A donor in a parabolic dot and a tilted magnetic field

The dot has frequency 1 along an axis at sin²θ = 0.5 to z, and 2 across it, and B = 0.5 lies along z. In effective atomic units and without spin, H = ½(p + A)² + 1.25x² + 2y² + 1.25z² − 1.5xz − 1/r, with A = (−0.25y, 0.25x, 0). Enclose E, the lowest level with odd parity under inversion, in the 3D continuum.

Bounds, including intermediate ones, are rounded outwards (lower ones down, upper ones up), and each ε up to which W ≥ 0 is proved is rounded down. Gaps and percentages come from the printed numbers.

Expanded, H = H₀ − 1/r with H₀ = ½p² + (41/32)x² + (65/32)y² + 1.25z² − 1.5xz + 0.25L_z. Its normal modes have Ω⁶ − 9.25Ω⁴ + 24.625Ω² − 16 = 0, or Ω = 0.9798, 1.851 and 2.205, with one quantum of 0.9798 for the odd parity. So its spectrum in the sector starts at E₀ ≈ 3.498.

By the diamagnetic inequality, 0.225(p + A)² − 1/r ≥ −0.5/0.45. The rest of H is at least 2.5947, so E ≥ 1.4835. Giving 0.12p² to the attraction puts its level n = 2 at −0.125/0.24. Then H₀ − 0.12p² has Ω⁶ − 7.06Ω⁴ + 14.2065Ω² − 6.90275 = 0, or Ω = 0.84441, 1.5965 and 1.9489, with one quantum of 0.84441 for the odd parity, so it's at least 3.0393. Together, E ≥ 2.5184. From above, the trial function r e^(−λr) with nℓ, m = 2p, −1 has ⟨H⟩ = 0.5λ² − 0.5λ − 0.25 + 11.8125/λ², and λ = 2.3 gives E ≤ 3.4780.

To prove E ≥ ε, show that H − ε has no negative eigenvalue. For a share t of the kinetic energy, write H − ε = [t(p² + λ²)/2 − 1/r] + W. The bracket is diagonal in the Sturmians, which are Coulomb functions with the common exponent λ and ⟨1/r⟩ = 1. Its entries are tλn − 1, with n = radial nodes + ℓ + 1, so only the first few are negative. If W ≥ 0, then W ≥ WP(PWP)⁻¹PW for any projector P (Aronszajn), and with P on a few Sturmians that leaves a finite matrix.

Now P takes all Sturmians with n ≤ N. The upper bound is Rayleigh–Ritz's in the same shells, with its own λ, and both are checked in interval arithmetic.
N | functions | λ | t | lower | upper | gap/binding | seconds, given λ
2 | 3 | 2.6 | 0.175 | 2.578 | 3.03 | 0.50 | 0.03
3 | 6 | 3.5 | 0.1145 | 2.585 | 2.81 | 0.25 | 0.05
4 | 16 | 3 | 0.1425 | 2.5922 | 2.647 | 0.061 | 0.05
6 | 47 | 3 | 0.142 | 2.59543 | 2.6011 | 0.0063 | 0.09
8 | 104 | 4 | 0.09176 | 2.595965 | 2.59648 | 5.7e-4 | 0.3
11 | 250 | 4 | 0.09175 | 2.596021 | 2.5960437 | 2.5e-5 | 1
14 | 511 | 5 | 0.063 | 2.5960355 | 2.5960370 | 1.7e-6 | 9
With E₀ ≈ 3.49793283, the binding energy obeys 0.9018958 ≤ E₀ − E ≤ 0.9018974, and relative gaps use its lower end. The earlier lower bounds fall short of the best upper one by 123% (diamagnetic inequality) and 8.6% (shared kinetic energy). For a host like InP (mass 0.08, permittivity 12.5) the energy unit is 13.9 meV, so this level lies about 12.5 meV below E₀ at 4.81 T.

Keeping only the lowest angular momenta, at N = 11 and the same λ, with t searched afresh:
max ℓ | its weight in ψ at N = 14 (uncertified) | lower | upper
1 | 0.9533 | 2.590 | 2.75
3 | 0.0449 | 2.5958 | 2.6060
5 | 0.0017 | 2.596007 | 2.59657
7 | 6.1e-5 | 2.596020 | 2.596067

At N = 11 and λ = 4, a small t leaves more Sturmians with tλn < 1, and a large t makes W ≥ 0 fail sooner:
t | 1/(tλ) | W ≥ 0 is proved up to ε = | lower
0.009 | 27.8 | 3.4098 | none found
0.02 | 12.5 | 3.3020 | none found
0.05 | 5.00 | 3.0074 | 2.59570
0.09175 | 2.72 | 2.59606 | 2.596021
0.18 | 1.39 | 1.7202 | 1.719

The best Ritz function's moments (uncertified), with the first trial's in brackets, are ⟨1/r⟩ ≈ 0.950 (1.15), ⟨x²⟩ ≈ 0.722 (0.567), ⟨y²⟩ ≈ 0.245 (0.567), ⟨z²⟩ ≈ 0.693 (0.284), ⟨xz⟩ ≈ 0.476 (0) and ⟨L_z⟩ ≈ −0.311 (−1.00).

Other levels, bounded the same way:
sector | level | lower | upper | level − E ≥ | ≤
even ℓ | 1 | 0.90350 | 0.90364 | −1.69254 | −1.69239

The sector's lowest level of H + gz² is concave in g, and its slope is the mean ⟨z²⟩. So the chords between lower bounds at ±g and E ≤ 2.5960370 enclose that mean.
g | lower at g | lower at −g | mean ≥ | ≤
0.1 | 2.6623719 | 2.5235428 | 0.663 | 0.725
0.01 | 2.6029316 | 2.5890776 | 0.6894 | 0.6960
0.002 | 2.5974194 | 2.5946486 | 0.6912 | 0.6942